Relaxation rate of a birth–death process with inflow

A count n = 0, 1, 2, … rises by one at rate b(n) = 4 (inflow) and falls by one at rate d(n) = 0.5n + 0.2n(n − 1) + 0.02n(n − 1)(n − 2) (decay + pairwise competition + three-body loss). Bound the generator's gap Δ, with no cut-off on n.

Bounds are rounded outwards (lower ones down, upper ones up), and the constant B in Hardy's inequality is rounded up. Percentages come from the printed bounds.

For any observable f, the differences f(n+1) − f(n) decay under a tridiagonal matrix whose row n is −d(n), a(n) = b(n) + d(n+1), −b(n+1). Constants drop out, so its lowest level is Δ. A positive trial vector with successive ratios v(n) gives Chen's Barta-type bound Δ ≥ inf κ(n), κ = a(n) − d(n)/v(n−1) − b(n+1)v(n).
With v = 1, κ = 0.06n² + 0.34n + 0.5, and runs 0.5, 0.9, 1.42, 2.06, 2.82, 3.7, …. Its least value is at n = 0, so Δ ≥ 1/2.

From π(n+1)/π(n) = b(n)/d(n+1), the equilibrium π runs 0.0090, 0.072, 0.206, 0.292, 0.240, 0.124, 0.044, 0.011, …, with median 3. Hardy's inequality gives Δ ≥ 1/(4B), where B is the largest product of a tail's probability and the resistance Σ1/(πb) between it and the median. From the unrounded π, the largest on each side are 0.0811 × 4.68 for n ≤ 1 and 0.421 × 0.856 for n ≥ 4. So Δ ≥ 1/(4 × 0.38) ≥ 0.657.

To force κ ≥ x, take p(n) = b(n+1)v(n) from the pivots p(n) = a(n) − x − b(n)d(n)/p(n−1):
n | b | d | a | p at x = 1.94, rounded down | at 1.95, up
0 | 4 | 0 | 4.5 | 2.56 | 2.55
1 | 4 | 0.5 | 5.4 | 2.678 | 2.666
2 | 4 | 1.4 | 6.82 | 2.788 | 2.77
3 | 4 | 2.82 | 8.88 | 2.894 | 2.858
4 | 4 | 4.88 | 11.7 | 3.015 | 2.921
5 | 4 | 7.7 | 15.4 | 3.244 | 2.906
6 | 4 | 11.4 | 20.1 | 4.103 | 2.459
7 | 4 | 16.1 | 25.92 | – | −2.219
As p(6) ≥ b(7), continue with v = 1. Then κ(7 + j) − 1.94 ≥ 0.06j² + 1.18j + 3.88 ≥ 0, so Δ ≥ 1.94. The pivot −2.219 shows that a finite block has a level at or below 1.95, so Δ ≤ 1.95.

The same two tests, with x optimized:
pivots kept | tail v | Δ ≥ | Δ ≤ | width over the best upper bound | seconds
2 | 1 | 0.851 | 3.47 | 135% | 0.03
3 | 1 | 1.24 | 2.82 | 81% | 0.04
5 | 1 | 1.82 | 2.13 | 16% | 0.04
6 | 1 | 1.916 | 2.003 | 4.5% | 0.04
8 | 1 | 1.94572 | 1.9486 | 0.15% | 0.03
9 | 1 | 1.94635 | 1.94669 | 0.017% | 0.03
11 | 1 | 1.94643 | 1.94644 | <0.001% | 0.04

So 1.94643 ≤ Δ ≤ 1.94644, a width of under 0.001% of the upper bound. Hardy reaches 34% of that bound, and v = 1 reaches 26%. The test function n has ⟨b⟩/Var n ≈ 4.00/1.85, about 1.11 times that bound (uncertified).